Lower bounds from spin-reflection positivity for an acyclic C₁₁H₁₃ radical in the Hubbard model

The molecule is C₁₁H₁₃, with the SMILES [CH2]C=CC(C=C)=C(C=C)C=C. Its 11 carbons, numbered in that order, have one π orbital each, and the 10 bonds are 1–2–3–4–5–6, 7–8–9, 10–11, 4–7 and 7–10. The Hamiltonian is H = −t Σ hᵢⱼ + U Σ nᵢ↑nᵢ↓, where hᵢⱼ = Σσ (c†ᵢσ cⱼσ + h.c.) hops along a bond. Here t = 1 and U = 3, so energies are in units of t.

E(M) is the lowest energy of this finite lattice model with 11 π electrons and Sᶻ = M, that is, with total spin at least M. We certify these energies and the spin gap.

Bounds are rounded outwards (lower ones down, upper ones up), unless marked ≈. Differences and percentages come from the printed numbers, and errors marked < are rounded up.

Atoms 1, 3, 5, 7, 9 and 11 form one sublattice, against five in the other, and we start from half the difference, M = 1/2. Exchange particles and holes for the down spins, with a sign on one sublattice. A state becomes a 462×462 matrix W, indexed by the occupations a of six up electrons and b of six down holes. H acts as L(W) = TW + WT + D∘W, where T is the spinless hopping, ∘ multiplies entries, and D(a, b) = 18 − 3a·b. The cross term is minus a Gram matrix.

Replacing a Hermitian W by |W| can't raise that term and changes no other, so some lowest state has W₀ ⪰ 0 (Lieb). If W ≻ 0 and L(W) ⪰ eW, then E(1/2) tr(W₀W) = tr(W₀L(W)) ≥ e tr(W₀W). This matrix form of Barta's bound needs only 462×462 factorizations for 213,444 amplitudes. The Hückel levels are ±2.182, ±1.561, ±1.232, ±1, ±0.533 and 0. W = 1 has L(W) = 2T, so the lowest six give e ≈ 2×(−6.508) = −13.016. The best determinant found gives −5.91508 and a converged Lanczos vector −7.02623. Errors below are measured from the latter, as shares of the correlation energy between the two, 1.11115.

The matrix exp(−βT) is a projected spin-density-wave state, and multiplying its entries by exp(−gD), a Gutzwiller factor, keeps it positive. With tr W² = 1 and δ = 10⁻⁷ added to the diagonal, the largest e and the Rayleigh quotient bracket E(1/2) (a dash is below −100):

β | g = 0 | g = 0.05 | g = 0.1 | g = 0.2 | g = 0.3
0.3 | [−9.1, −4.6] | [−9.4, −4.2] | [−9.8, −3.8] | [−10.5, −3.0] | [−11.0, −2.3]
0.5 | [−9.7, −5.8] | [−8.1, −5.6] | [−8.6, −5.3] | [−9.4, −4.5] | [−10.1, −3.6]
0.7 | [−34, −6.16] | [−11.7, −6.23] | [−7.75, −6.12] | [−8.6, −5.4] | [−9.4, −4.6]
1.5 | [–, −5.6] | [−49, −6.25] | [−20, −6.65] | [−7.90, −6.79] | [−8.4, −6.23]
3 | [–, −5.0] | [−68, −5.8] | [−31, −6.42] | [−16.1, −6.85] | [−13.2, −6.52]
10 | [–, −4.9] | [–, −5.7] | [−81, −6.28] | [−94, −6.75] | [–, −6.47]

The best lower bound here, at β = 0.7 and g = 0.1, errs by 65%, and the best upper bound, at β = 3 and g = 0.2, by 16%. The latter state's own lower bound is worse than that of W = 1. Lanczos vectors grown from W = 1 needn't be positive, so δ is tuned for their lower bounds.

steps | least eigenvalue of W | δ | E(1/2) ≥ | error | E(1/2) ≤ | error
4 | −0.03 | 0.1 | −9.28 | 203% | −5.741 | 116%
8 | −0.01 | 0.1 | −8.45 | 128% | −6.833 | 17%
12 | −0.009 | 0.3 | −10.15 | 281% | −6.999 | 2.5%
16 | −0.003 | 0.03 | −9.77 | 247% | −7.0220 | 0.38%
24 | −5×10⁻⁵ | 3×10⁻⁴ | −7.58 | 50% | −7.02620 | 0.0027%
32 | −8×10⁻⁶ | 3×10⁻⁴ | −7.31 | 26% | −7.02623 | <0.0009%

After 90 Lanczos steps, W's eigenvalues begin 0.785, 0.269, 0.249, 0.229 and 0.216. With δ = 10⁻⁹ it proves −7.02624 ≤ E(1/2) ≤ −7.02623, in 2.9 s. Other sectors go the same way.

M | size of W | free electrons | E(M) ≥ | E(M) ≤ | E(M) − E(M − 1)
1/2 | 462 | −13.016 | −7.0263 | −7.0262 | –
3/2 | 330 | −11.950 | −6.4365 | −6.4364 | [0.5897, 0.5899]
5/2 | 165 | −9.950 | −5.3765 | −5.3764 | [1.0599, 1.0601]
7/2 | 55 | −7.486 | −4.0368 | −4.0367 | [1.3396, 1.3398]
9/2 | 11 | −4.364 | −2.4004 | −2.4003 | [1.6363, 1.6365]
11/2 | 1 | 0.000 | 0.0000 | 0.0000 | [2.4003, 2.4004]

So the ground state is a doublet, and the lowest state of higher spin is 0.5897 to 0.5899 above it, against 1.066 for free electrons.